Pairing of 21 active nucleons in orbits of a spherical Nilsson potential: quasi-spin bounds

Above a frozen core, the model keeps four levels (0i13/2, 1f7/2, 1f5/2, 2p3/2) at ε = 0, 0.1, 3.4, 3.9 MeV, with room for 7, 4, 3, 2 time-reversed pairs. Of the 21 nucleons, one in 2p3/2 stays unpaired (seniority 1), and its fixed energy 3.9 is left out. With p_j pairs in level j, and S₊ = Σ S_j₊ creating a pair in any state,
H = 0.2 p₂ + 6.8 p₃ + 7.8 p₄ − G S₊S₋, G = 0.4 MeV.
Bound the lowest energy E in this sector.

Bounds are rounded outwards (lower ones down, upper ones up), and the terms that go into them to the safe side. Gaps come from the printed numbers, unless stated otherwise.

Blocking leaves Ω = 7, 4, 3, 1 places for 10 pairs. The levels are quasi-spins 7/2, 2, 3/2, 1/2, with S_j₊S_j₋ = p_j(Ω_j − p_j + 1). The Fermi sea p = (7, 3, 0, 0) gives E ≤ 0.6 − 0.4·(7·1 + 3·2) = −4.6. The total quasi-spin is ≤ 15/2, so its Casimir gives S₊S₋ ≤ 10·6 = 60 and E ≥ 0.6 − 0.4·60 = −23.4. The state φ that attains 60 fills each level to 2/3, and has energy (2/3)·29 − 24 ≤ −4.66.

Cauchy–Schwarz. Here the hole ordering S₊S₋ = S₋S₊ + 5 does better. With weights w = 0.35, 0.26, 0.26, 0.13 of sum 1, S₋S₊ ≤ Σ S_j₋S_j₊/w_j, so H ≥ Σ f_j(p_j) − 2 with convex f_j:
f₁ = −(0.4/0.35)(p + 1)(7 − p), increments −5.71, −3.43, −1.14, 1.14, 3.43, 5.71, 8.00
f₂ = 0.2 p − (0.4/0.26)(p + 1)(4 − p), increments −2.88, 0.20, 3.28, 6.35
f₃ = 6.8 p − (0.4/0.26)(p + 1)(3 − p), increments 5.26, 8.34, 11.42
f₄ = 7.8 p − (0.4/0.13)(p + 1)(1 − p), increments 10.88
The 10 smallest increments end at 5.71 (next: 6.35) and give p = (6, 3, 1, 0), so E ≥ −8 − 5.554 + 0.646 − 3.077 − 2 ≥ −17.99.

Pair vibrations (RPA). Close the lowest two levels, with eleven pairs and energy 0.8. Let b = S_j₋/√Ω_j above and S_j₊/√Ω_j below. Then b†b is at most the number of excitations and [b, b†] ≤ 1, so Bogoliubov's sum of squares for true bosons, if stable, still bounds H from below. Give the bosons the coupling 0.23, and bound the other 0.17 of G by the Casimir. The modes solve
7/z + 4/(z − 0.2) + 3/(6.8 − z) + 1/(7.8 − z) = 1/0.23.
At z = 3.51 the left side is at most 1.99431 + 1.20846 + 0.91186 + 0.23311 < 1/0.23, so this chemical potential is stable, and the roots below that are ≤ 0.125 and 3.51. Their shifts from the closed levels give the zero-point energy, and the missing pair counts at the chemical potential, so E ≥ 0.8 − 3.51 − (0.125 − 0) − (3.51 − 0.2) − 0.17·60 ≥ −16.35.

Barta. No off-diagonal element of H is positive, so E is at least the least local energy Hψ/ψ of any ψ > 0. With the amplitude Π x_j^p_j on each placement of the 10 pairs, Hψ/ψ = Σ 2ε_j p_j − G[10 + (Σ p_j/x_j)(Σ (Ω_j − p_j) x_j)]. For x = 1, 0.98, 0.32, 0.32, the five lowest of the 31 fillings p and the highest are
(7, 3, 0, 0): 0.6 − 0.4·(10 + 10.062·2.26) ≥ −12.50
(6, 4, 0, 0): 0.8 − 0.4·(10 + 10.082·2.28) ≥ −12.40
(6, 0, 3, 1): 28.2 − 0.4·(10 + 18.5·4.92) ≥ −12.21
(5, 1, 3, 1): 28.4 − 0.4·(10 + 18.521·4.94) ≥ −12.20
(4, 2, 3, 1): 28.6 − 0.4·(10 + 18.541·4.96) ≥ −12.19
(4, 4, 1, 1): 15.4 − 0.4·(10 + 14.332·3.64) ≥ −9.47
So E ≥ −12.50.

Two-level pieces. Write H as a sum of three pieces, each with one step of the spectrum and a share of G, so that E is at least the sum of their minima. With q pairs above level k, a piece is tridiagonal in q, for two quasi-spins that Perron–Frobenius makes maximal.
k | piece | quasi-spins | q | lowest ≥
1 | 0.2 q − 0.01 S₊S₋ | 7/2, 4 | 3 to 8 | 0.258
2 | 6.6 q − 0.3896 S₊S₋ | 11/2, 2 | 0 to 4 | −11.665
3 | 1 q − 0.0004 S₊S₋ | 7, 1/2 | 0 to 1 | −0.021
Piece 1 has diagonal (0.35, 0.48, 0.65, 0.86, 1.11, 1.4) and off-diagonal −0.01·(√140, √240, √270, √224, √120). Shifted by −0.258, its pivots are 0.0920, 0.0698, 0.0483, 0.0429, 0.329, 1.1 > 0.
Piece 2 has diagonal (−7.792, −5.4776, −1.6048, 3.8264, 10.816) and off-diagonal −0.3896·(√80, √162, √192, √140). Shifted by 11.665, its pivots are 3.87, 3.05, 2.00, 0.945, 0.0040 > 0.
Piece 3 has diagonal (−0.02, 0.978) and off-diagonal −0.0004·(√50). Shifted by 0.021, its pivots are 0.00100, 0.99 > 0.
Summing all three, E ≥ −11.428.

The projected BCS state (S₁₊ + 0.97 S₂₊ + 0.27 S₃₊ + 0.23 S₄₊)¹⁰|blocked⟩/10! has a squared norm of about 25.2, the t¹⁰ coefficient of (1 + t)⁷ (1 + 0.9409 t)⁴ (1 + 0.0729 t)³ (1 + 0.0529 t). It has ⟨p⟩ ≈ 5.86, 3.31, 0.662, 0.168 and, from unrounded values, Σ 2ε_j⟨p_j⟩ ≤ 6.4737 and ⟨S₊S₋⟩ ≥ 43.8715, so E ≤ 6.4737 − 0.4·43.8715 ≤ −11.074. Barta's least and greatest local energies Hψ/ψ for a converged ψ > 0 (31 components, 10 ms) give −11.103 ≤ E ≤ −11.102, with ⟨p⟩ ≈ 5.87, 3.32, 0.649, 0.167. That upper bound is a gain of 6.502 MeV on the sea, of which this projected state misses 0.43%.

The column G = 0.4 gives the gap from each lower bound above to −11.102, as a share of that gain. The other two use their own gains, and retuned, unrounded bounds.
method | G = 0.1 | G = 0.4 | G = 1.6 | time
Casimir | 555% | 189% | 30% | <1 ms
Cauchy–Schwarz | 135% | 106% | 40% | 40 ms
bosons | 32% | 81% | 18% | 60 ms
Barta | 27% | 22% | 0.81% | 30 ms
two-level pieces | 18% | 5.0% | 0.31% | 40 ms